The quantum defect of the 1s ns series around a charge 3 with an inner particle of mass 20 and charge −1

In atomic units and in the continuum, with a fixed centre, H = p₁²/40 + p₂²/2 − 3/r₁ − 3/r₂ + 1/r₁₂. Write its levels with L = 0 and even parity as −90 + εₙ, for n = 1, 2, …, and bound εₙ.

Final and intermediate bounds are rounded outwards (lower ones down, upper ones up), with their coefficients rounded in the safe direction. Gaps come from the printed bounds.

1. Projection. Let P put particle 1 in e^(−60r), at −90. States orthogonal to P lie above −45/2 − 9/2 = −27 even without repulsion. As ⟨r₁²⟩ = 1/1200 ≤ 0.0289², Pr₁₂P ≤ √(r² + 0.0289²)P, with r = r₂. By Cauchy–Schwarz 1/r₁₂ ≥ P(Pr₁₂P)⁻¹P, so the εₙ lie above the s levels of V = −3/r + 1/√(r² + 0.0289²).

2. Tangents. With y = r/0.0289, the repulsion is 0.0289f(y)/r², where f = y²/√(1 + y²). Its slope y(y² + 2)/(1 + y²)^(3/2) rises until y = √2 and then stays above 1, so f lies above its tangents of slope at most 1, whose coefficients are rounded down here. Each gives a Coulomb potential with a 1/r² term, which is solved by lowering ℓ and n by some δ. The rows include the best of six tangents tried.
At y = 8/15, the line 0.836y − 0.196 gives V ≥ −2.164/r − 0.00567/r², δ = 0.5 − √(0.5² − 0.01134) ≤ 0.0115 and ε₁ ≥ −2.164²/(2·0.9885²) ≥ −2.3963.
At y = 3/4, the line 0.984y − 0.288 gives V ≥ −2.016/r − 0.00833/r², δ = 0.5 − √(0.5² − 0.01666) ≤ 0.0170 and ε₁ ≥ −2.016²/(2·0.983²) ≥ −2.1031.
At y² = (√5 − 1)/2, the line y − 0.301 gives V ≥ −2/r − 0.00870/r², δ = 0.5 − √(0.5² − 0.0174) ≤ 0.0178 and ε₁ ≥ −2²/(2·0.9822²) ≥ −2.0732.

3. Trial states. The cloud of e^(−60r) has the potential 1/r − (60 + 1/r)e^(−120r) < 1/r. So outer orbitals of charge 2 give εₙ ≤ −2/n², by min–max. For e^(−2r) the exponential term takes off a further (1/31)³·(60 + 62) ≥ 0.0040, so ε₁ ≤ −2 − 0.0040 = −2.004.

Result: −2.0732 ≤ ε₁ ≤ −2.004. Relative to the fully screened binding energy, 2, the gaps are 19.6% (slope 0.836), 5.0% (slope 0.984) and 3.5% (slope 1). Higher up, with the best of these lines each time:
−0.5091 ≤ −2²/(2·1.9822²) ≤ ε₂ ≤ −1/2 = −0.5
−0.2249 ≤ −2²/(2·2.9822²) ≤ ε₃ ≤ −2/9 ≤ −0.2222
−0.08058 ≤ −2²/(2·4.9822²) ≤ ε₅ ≤ −2/25 = −0.08
−0.0050090 ≤ −2²/(2·19.9822²) ≤ ε₂₀ ≤ −1/200 = −0.005
Every member's quantum defect lies between 0 and 0.0178.